4 fermions (2 up, 2 down) with Coulomb, linear and harmonic forces in 3D

In the 3D continuum (ħ = 1), 4 fermions (2 up, 2 down) have H = Σ pᵢ²/2 + Σ (−2/rᵢⱼ + rᵢⱼ + rᵢⱼ²/4), with 6 pairs. Bound the lowest energy E at zero total momentum.

Final and intermediate bounds are rounded outwards (lower ones down, upper ones up), with their coefficients rounded in the safe direction. Gaps come from the printed numbers.

1. Hall and Post's identity. At zero total momentum Σ pᵢ² = Σ (pᵢ − pⱼ)²/4, so H is 1/2 of a sum over pairs of h = −∇² − 4/r + 2r + r²/2. Total spin at least 0 makes at least 3·4·2/8 = 3 of the 6 pairs triplets on average, and those are odd in r. Odd levels lie higher, so that least number is the worst case.

2. A Coulomb envelope. Positive powers of r are convex in 1/r, so they lie above their tangents, and −∇² − g/r ≥ −g²/(2ℓ + 2)² at angular momentum ℓ.
Touching at r = 0.4, h ≥ −∇² + 1.84 − 4.384/r ≥ 1.84 − 4.384²/4 ≥ −2.965 for even pairs.
Touching at r = 1.1, h ≥ −∇² + 6.215 − 7.751/r ≥ 6.215 − 7.751²/16 ≥ 2.460 for odd pairs.
So E ≥ (3/2)(−2.965) + (3/2)·2.460 ≥ −0.76.

3. Local energies. If φu > 0 and Q = r(h − ε)(φu)/φ ≥ 0, then h ≥ ε at that angular momentum, by Barta's inequality. The polynomial u is the series solution of Q = 0, cut off and rounded down.
Even pairs are lowest at ℓ = 0.
ε = −2.404, φ = exp(−2.1r − 0.28r²): Q = −ru″ − (2 − 4.2r − 1.12r²)u′ + (0.2 − 0.326r − 0.352r² + 0.1864r³)u.
Then u = 1 + 0.1r gives Q ≥ 0.114r − 0.273r² + 0.151r³ + 0.0186r⁴ ≥ r(r − 0.7890)²(0.18035 + 0.0186r), term by term.
Odd pairs are lowest at ℓ = 1.
ε = 3.13, φ = r·exp(−1.6r − 0.28r²): Q = −ru″ − (4 − 3.2r − 1.12r²)u′ + (2.4 − 2.89r + 0.208r² + 0.1864r³)u.
Then u = 1 + 0.6r gives Q ≥ 0.47r − 0.854r² + 0.311r³ + 0.111r⁴ ≥ r(r − 0.920)²(0.5152 + 0.111r), term by term.
ε = 3.21, φ = r·exp(−1.9r − 0.28r²): Q = −ru″ − (4 − 3.8r − 1.12r²)u′ + (3.6 − 4.02r − 0.128r² + 0.1864r³)u.
Then u = 1 + 0.9r + 0.264r² gives Q ≥ 0.2188r² − 0.3988r³ + 0.1339r⁴ + 0.04920r⁵ ≥ r²(r − 0.971)²(0.2294 + 0.04920r), term by term.
ε = 3.235, φ = r·exp(−2.2r − 0.28r²): Q = −ru″ − (4 − 4.4r − 1.12r²)u′ + (4.8 − 5.275r − 0.464r² + 0.1864r³)u.
Then u = 1 + 1.2r + 0.5765r² + 0.1328r³ gives Q ≥ 0.27032r³ − 0.29813r⁴ + 0.045840r⁵ + 0.024753r⁶ ≥ r³(r − 1.5)²(0.120 + 0.024753r), term by term.
The first polynomials give E ≥ (3/2)(−2.404) + (3/2)·3.13 ≥ 1.08, and the last E ≥ (3/2)(−2.404) + (3/2)·3.235 ≥ 1.24.

4. A trial state. Fill the unit oscillator's orbitals, labelled by Cartesian quanta: (0,0,0) (1,0,0) for both spins. The pair distribution follows from the form factors ⟨a|e^(ik·r)|b⟩, quoted without e^(−x/2), where x = k²/2. Each mode contributes the Laguerre polynomial Lₙ(y) on the diagonal, and the squared modulus (m!/n!)y^(n−m)[Lₘ^(n−m)(y)]² between m < n quanta, with y half the square of that component of k. The squared form factors between different orbitals average to x/3 for (0,0,0)(1,0,0).
Averaged over directions, the square of the diagonal form factors' sum is 16 − 16x/3 + 0.8x².
Exchange removes the sum of all squared moduli, 2 + x²/5 (each spin).
Halving the rest, Σ⟨e^(ik·rᵢⱼ)⟩ = (6 − 8x/3 + x²/5)e^(−x). By Fourier transformation, xʲe^(−x) adds to ⟨rˢ⟩ the Gaussian's value times (−s/2)(1 − s/2)…(j − 1 − s/2).
In Σ⟨1/rᵢⱼ⟩ the powers of x count as 1, 1/2, 3/4 times √(2/π), which gives (6 − 4/3 + 0.15)·√(2/π) ≥ 3.8431.
In Σ⟨rᵢⱼ⟩ the powers of x count as 1, −1/2, −1/4 times 2√(2/π), which gives (6 + 4/3 − 0.05)·2√(2/π) ≤ 11.623.
In Σ⟨rᵢⱼ²⟩ the powers of x count as 1, −1, 0 times 3, which gives (6 + 8/3)·3 = 26.
No particle can lose a quantum, so the centre of mass is in its ground state, and the relative motion has the oscillator energy 2 + 9/2 = 13/2, half of it kinetic.

5. The upper bound. Stretching that state by t gives ⟨H⟩ ≤ 13/(4t²) − 7.6862/t + 11.623t + 13t²/2. At t = 0.52, E ≤ 5.04.

Result: 1.24 ≤ E ≤ 5.04. Relative to the trial state's kinetic energy, (13/4)/0.52² ≈ 12.0, the gaps are 48.3% (Coulomb envelope), 33.0% (first polynomial) and 31.7% (last polynomial). The pair's numerical solution, which guided each ε, would give 1.31 (uncertified).

Second case. 4 fermions (2 up, 2 down) have H = Σ pᵢ²/2 + Σ (1/rᵢⱼ + 2rᵢⱼ + rᵢⱼ²/2), with 6 pairs.

1. Hall and Post's identity. At zero total momentum Σ pᵢ² = Σ (pᵢ − pⱼ)²/4, so H is 1/2 of a sum over pairs of h = −∇² + 2/r + 4r + r². Total spin at least 0 makes at least 3·4·2/8 = 3 of the 6 pairs triplets on average, and those are odd in r.

2. A Coulomb envelope.
Touching at r = 0.87, h ≥ −∇² + 9.2307 − 2.344606/r ≥ 9.2307 − 2.344606²/4 ≥ 7.8564 for even pairs.
Touching at r = 1.18, h ≥ −∇² + 13.6172 − 6.855664/r ≥ 13.6172 − 6.855664²/16 ≥ 10.6796 for odd pairs.
So E ≥ (3/2)·7.8564 + (3/2)·10.6796 = 27.804.

3. Local energies.
Even pairs are lowest at ℓ = 0.
ε = 9.0, φ = exp(−1.1r − 0.4r²): Q = −ru″ − (2 − 2.2r − 1.6r²)u′ + (4.2 − 7.81r + 2.24r² + 0.36r³)u.
Then u = 1 + 2.1r gives Q ≥ 5.63r − 10.9r² + 5.06r³ + 0.756r⁴ ≥ r(r − 0.90)²(6.42 + 0.756r), term by term.
ε = 9.38, φ = exp(−1.7r − 0.4r²): Q = −ru″ − (2 − 3.4r − 1.6r²)u′ + (5.4 − 9.87r + 1.28r² + 0.36r³)u.
Then u = 1 + 2.7r + 2.3r² gives Q ≥ 0.09r + 7.01r² − 11.6r³ + 3.91r⁴ + 0.828r⁵ ≥ r²(r − 1.1)²(5.73 + 0.828r), term by term.
ε = 9.52, φ = exp(−2.1r − 0.4r²): Q = −ru″ − (2 − 4.2r − 1.6r²)u′ + (6.2 − 11.53r + 0.64r² + 0.36r³)u.
Then u = 1 + 3.1r + 3.451r² + 1.686r³ gives Q ≥ 0.004r + 0.0096r² + 5.2939r³ − 8.0222r⁴ + 2.3214r⁵ + 0.60696r⁶ ≥ r³(r − 1.181)²(3.7550 + 0.60696r), term by term.
Odd pairs are lowest at ℓ = 1.
ε = 11.7, φ = r·exp(−1.2r − 0.4r²): Q = −ru″ − (4 − 2.4r − 1.6r²)u′ + (6.8 − 9.14r + 2.08r² + 0.36r³)u.
Then u = 1 + 1.7r gives Q ≥ 6.5r − 10.8r² + 3.89r³ + 0.612r⁴ ≥ r(r − 1.11)²(5.248 + 0.612r), term by term.
ε = 11.93, φ = r·exp(−1.7r − 0.4r²): Q = −ru″ − (4 − 3.4r − 1.6r²)u′ + (8.8 − 10.82r + 1.28r² + 0.36r³)u.
Then u = 1 + 2.2r + 1.6r² gives Q ≥ 0.02r + 5.95r² − 9.02r³ + 2.84r⁴ + 0.576r⁵ ≥ r²(r − 1.18)²(4.199 + 0.576r), term by term.
ε = 12.05, φ = r·exp(−2.1r − 0.4r²): Q = −ru″ − (4 − 4.2r − 1.6r²)u′ + (10.4 − 12.46r + 0.64r² + 0.36r³)u.
Then u = 1 + 2.6r + 2.55r² + 1.13r³ gives Q ≥ 0.004r² + 4.401r³ − 6.088r⁴ + 1.641r⁵ + 0.4068r⁶ ≥ r³(r − 1.27)²(2.674 + 0.4068r), term by term.
The first polynomials give E ≥ (3/2)·9.0 + (3/2)·11.7 = 31.05, and the last E ≥ (3/2)·9.52 + (3/2)·12.05 = 32.355.

4. A trial state. Fill the unit oscillator's orbitals, labelled by Cartesian quanta: (0,0,0) (1,0,0) for both spins. The squared form factors between different orbitals average to x/3 for (0,0,0)(1,0,0).
Averaged over directions, the square of the diagonal form factors' sum is 16 − 16x/3 + 0.8x².
Exchange removes the sum of all squared moduli, 2 + x²/5 (each spin).
Halving the rest, Σ⟨e^(ik·rᵢⱼ)⟩ = (6 − 8x/3 + x²/5)e^(−x).
In Σ⟨1/rᵢⱼ⟩ the powers of x count as 1, 1/2, 3/4 times √(2/π), which gives (6 − 4/3 + 0.15)·√(2/π) ≤ 3.8432.
In Σ⟨rᵢⱼ⟩ the powers of x count as 1, −1/2, −1/4 times 2√(2/π), which gives (6 + 4/3 − 0.05)·2√(2/π) ≤ 11.623.
In Σ⟨rᵢⱼ²⟩ the powers of x count as 1, −1, 0 times 3, which gives (6 + 8/3)·3 = 26.
No particle can lose a quantum, so the centre of mass is in its ground state, and the relative motion has the oscillator energy 2 + 9/2 = 13/2, half of it kinetic.

5. The upper bound. Stretching that state by t gives ⟨H⟩ ≤ 13/(4t²) + 3.8432/t + 23.246t + 13t². At t = 0.61, E ≤ 34.052.

Result: 32.355 ≤ E ≤ 34.052. Relative to the trial state's kinetic energy, (13/4)/0.61² ≈ 8.73, the gaps are 71.6% (Coulomb envelope), 34.4% (first polynomial) and 19.4% (last polynomial). The pair's numerical solution would give 32.620 (uncertified).